The best shape of cluster for the t–J model on the face-centred cubic lattice at n = 3/4

Spin-½ electrons move on an infinite three-dimensional lattice, and the operators c are projected so that no site is doubly occupied. The bond vectors, in the lattice basis, are (1,0,0), (0,1,0), (0,0,1), (1,0,−1), (1,−1,0), (0,1,−1). Each site has twelve bonds.

  H = Σ_bonds [−t T_ij + J(S_i·S_j − (1/4) n_i n_j)],

with T_ij = Σ_σ (c†_iσ c_jσ + h.c.), n_i = n_i↑ + n_i↓ and S_i the spin at i. Here t = 1 and J = 0.4. There are n = 3/4 electrons per site, and e is the ground-state energy per site.

Which of these clusters of seven sites gives the highest lower bound on e? Sites are named by position, so 100 is the site at (1,0,0).
  (a) 021 022 030 102 110 111 211
  (b) 021 022 102 110 111 211 220
  (c) 010 011 012 020 101 200 201
  (d) 001 002 010 021 110 111 120
  (e) 011 012 021 101 110 112 211
  (f) 011 012 101 102 111 120 211
  (g) 011 012 020 021 101 110 111
  (h) 000 001 002 010 011 100 101
  (i) 001 002 010 011 100 101 110

Bounds are rounded outwards (lower ones down, upper ones up). Gaps come from the printed numbers.

Averaging a ground state over the lattice's symmetries keeps its energy and gives equivalent terms equal means. So if a cluster operator h has the same total coefficient, for each type of term, as one cell of H − μ Σ n_i, then e − 0.75μ = ⟨h⟩, which is at least the lowest level λ of h over all sectors of particle number and Sᶻ. Each bound has its own best μ, and a cluster's means refer to a mixture of the lowest states of h with the right density. A cell has six bonds, so with the sites numbered as listed, equal weights are:
cluster | bonds | shape | weight of a bond | of a site
(a) | 12 13 16 46 56 67 | tree | 1 | 1/7
(b) | 12 15 35 45 56 67 | tree | 1 | 1/7
(c) | 12 14 23 24 25 56 57 67 | two triangles, one dangling site | 3/4 | 1/7
(d) | 12 13 35 46 47 56 57 67 | two triangles, three dangling sites | 3/4 | 1/7
(e) | 12 13 14 15 23 26 45 67 | two triangles, two dangling sites | 3/4 | 1/7
(f) | 12 13 15 24 25 34 35 45 56 57 | four triangles, two dangling sites | 3/5 | 1/7
(g) | 12 13 14 15 16 17 24 27 34 36 47 56 57 67 | ten triangles | 3/7 | 1/7
(h) | 12 14 16 23 24 25 26 27 35 37 45 46 57 67 | ten triangles | 3/7 | 1/7
(i) | 12 13 14 15 16 24 26 34 35 37 46 47 56 57 67 | eleven triangles | 2/5 | 1/7

Upper bounds come from trial states. Uncorrelated sites, filled at random, have energy −0.3375. A Fermi sea with one fixed spin direction on each site (hardly any net spin) gives e ≤ −1.1056. Separate rods holding 13/24 of the bonds, in matrix-product states of bond dimension 120, give e ≤ −1.2860. A gap is the distance from a lower bound to −1.2860, relative to the energy −0.3375 + 1.2860 = 0.9485 gained over the uncorrelated sites.

Each bound is at its best μ. N lists the particle numbers in one optimal mixture, with uncertified probabilities.
cluster | equal weights | optimized weights | gap | N | seconds
(a) | −3.5768 | −3.2126 | 203% | 5 (0.75), 6 (0.25) | 0.5
(b) | −3.5346 | −3.2163 | 204% | 5 (0.75), 6 (0.25) | 0.5
(c) | −3.6704 | −3.1664 | 198% | 4 (0.026), 5 (0.698), 6 (0.276) | 0.8
(d) | −3.4984 | −3.1533 | 197% | 4 (0.057), 5 (0.636), 6 (0.307) | 0.7
(e) | −3.5584 | −3.1818 | 200% | 4 (0.035), 5 (0.679), 6 (0.286) | 1
(f) | −2.9003 | −2.6382 | 143% | 4 (0.08), 5 (0.59), 6 (0.33) | 0.3
(g) | −2.6379 | −2.4130 | 119% | 4 (0.064), 5 (0.621), 6 (0.315) | 1
(h) | −2.6122 | −2.4430 | 122% | 4 (0.146), 5 (0.457), 6 (0.397) | 0.5
(i) | −2.4916 | −2.3886 | 116% | 3 (0.02), 4 (0.03), 5 (0.63), 6 (0.32) | 0.4

Cluster (i) is best either way. Here a cluster with more bonds always gives the better optimized bound. Reweighting helps (c) most, by 0.5040.

The weights of (b), at μ = 5.11, round to
  h = −1.11(T_12 + T_67)/2 − 2.86(T_15 + T_56)/2 − 2.03(T_35 + T_45)/2 + 0.07(S_1·S_2 + S_6·S_7)/2 + 1.11(S_1·S_5 + S_5·S_6)/2 + 1.22(S_3·S_5 + S_4·S_5)/2 − 0.39(n_1 n_2 + n_6 n_7)/2 + 0.26(n_1 n_5 + n_5 n_6)/2 − 0.47(n_3 n_5 + n_4 n_5)/2 − 2.05(n_1 + n_6)/2 − 0.36(n_2 + n_7)/2 − 0.15(n_3 + n_4)/2 − 2.55 n_5.
With 0, 1, 2, … electrons the lowest levels are about 0.00, −4.31, −5.94, −6.67, −7.044, −7.049, −7.048, −6.61. The proved minimum gives e ≥ −7.0495 + 5.11 × 0.75 = −3.2170. A separate certificate, not shown, has less rounded coefficients, and its own minimum over all particle numbers gives −3.2163.

The weights of (g), at μ = 3.89, round to
  h = −0.99(T_12 + T_15)/2 − 0.28 T_13 − 1.01(T_14 + T_16)/2 − 0.48 T_17 − 0.39(T_24 + T_56)/2 − 0.8(T_27 + T_57)/2 − 0.72(T_34 + T_36)/2 − 1.33(T_47 + T_67)/2 + 0.69(S_1·S_2 + S_1·S_5)/2 + 0.29 S_1·S_3 + 0.47(S_1·S_4 + S_1·S_6)/2 + 0.11 S_1·S_7 − 0.1(S_2·S_4 + S_5·S_6)/2 + 0.19(S_2·S_7 + S_5·S_7)/2 + 0.34(S_3·S_4 + S_3·S_6)/2 + 0.41(S_4·S_7 + S_6·S_7)/2 − 0.17(n_1 n_2 + n_1 n_5)/2 − 0.48 n_1 n_3 − 0.25(n_1 n_4 + n_1 n_6)/2 + 0.52 n_1 n_7 + 0.9(n_2 n_4 + n_5 n_6)/2 + 0.18(n_2 n_7 + n_5 n_7)/2 − 0.68(n_3 n_4 + n_3 n_6)/2 − 0.62(n_4 n_7 + n_6 n_7)/2 − 0.95 n_1 − 1.48(n_2 + n_5)/2 + 0.69 n_3 − 0.85(n_4 + n_6)/2 − 1.3 n_7.
The levels are about 0.00, −2.76, −4.59, −5.14, −5.332, −5.331, −5.332, −5.26. The proved minimum gives e ≥ −5.3325 + 3.89 × 0.75 = −2.4150. A separate certificate with less rounded coefficients gives −2.4130.

For (i), at μ = 2.94, h is the sum over rows of the coefficient times the average of the operators.
operators | equal share | mean at equal shares (uncertified) | optimized coefficient, rounded
T_ij, total −6:
  T_12, T_24, T_26 | 1/5 | 0.42 | −0.58
  T_13, T_15, T_34, T_47, T_56, T_67 | 2/5 | 0.28 | −2.74
  T_14, T_16, T_46 | 1/5 | 0.31 | −1.46
  T_35, T_37, T_57 | 1/5 | 0.26 | −1.22
S_i·S_j, total 2.4:
  S_1·S_2, S_2·S_4, S_2·S_6 | 1/5 | −0.13 | 1.01
  S_1·S_3, S_1·S_5, S_3·S_4, S_4·S_7, S_5·S_6, S_6·S_7 | 2/5 | −0.11 | 0.71
  S_1·S_4, S_1·S_6, S_4·S_6 | 1/5 | −0.11 | 0.99
  S_3·S_5, S_3·S_7, S_5·S_7 | 1/5 | −0.19 | −0.31
n_i n_j, total −0.6:
  n_1 n_2, n_2 n_4, n_2 n_6 | 1/5 | 0.45 | 0.79
  n_1 n_3, n_1 n_5, n_3 n_4, n_4 n_7, n_5 n_6, n_6 n_7 | 2/5 | 0.54 | −1.37
  n_1 n_4, n_1 n_6, n_4 n_6 | 1/5 | 0.47 | 0.69
  n_3 n_5, n_3 n_7, n_5 n_7 | 1/5 | 0.64 | −0.71
n_i, total −2.94:
  n_1, n_4, n_6 | 3/7 | 0.70 | −2.84
  n_2 | 1/7 | 0.70 | −0.84
  n_3, n_5, n_7 | 3/7 | 0.81 | 0.74
The levels are about 0.00, −2.44, −4.14, −4.593, −4.595, −4.594, −4.593, −4.15. The proved minimum gives e ≥ −4.5946 + 2.94 × 0.75 = −2.3896. A separate certificate with less rounded coefficients gives −2.3886. Equal weights let ⟨n_3 n_5⟩ exceed ⟨n_1 n_2⟩ by 0.19, and the optimum brings both to about 0.54.

The gap 1.1026 of (i) splits among the terms of H by the difference of their uncertified means:
term | coefficient per site | mean in the bound | in the best trial state | part of the gap
T_ij | −6 | 0.29554 | 0.13826 | 0.944
S_i·S_j | 2.4 | −0.12171 | −0.05204 | 0.167
n_i n_j | −0.6 | 0.53881 | 0.55269 | −0.008

Two shapes can share H, each adding its own λ. Pairing (i) with (a), (b), (c), (d), (e), (f), (g) or (h) gains nothing at this precision.

Result: −2.3886 ≤ e ≤ −1.2860, a gap of 116%. The lower bound comes from the separate certificate for cluster (i). The best mean-field energy found, −1.1056, is too high by 0.1804 to 1.2830.

With J set to zero, the optimized bounds become (a) −2.5891, (b) −2.5861, (c) −2.5856, (d) −2.5108, (e) −2.5995, (f) −2.0699, (g) −1.9395, (h) −1.9476 and (i) −1.8092, so the lead is unchanged.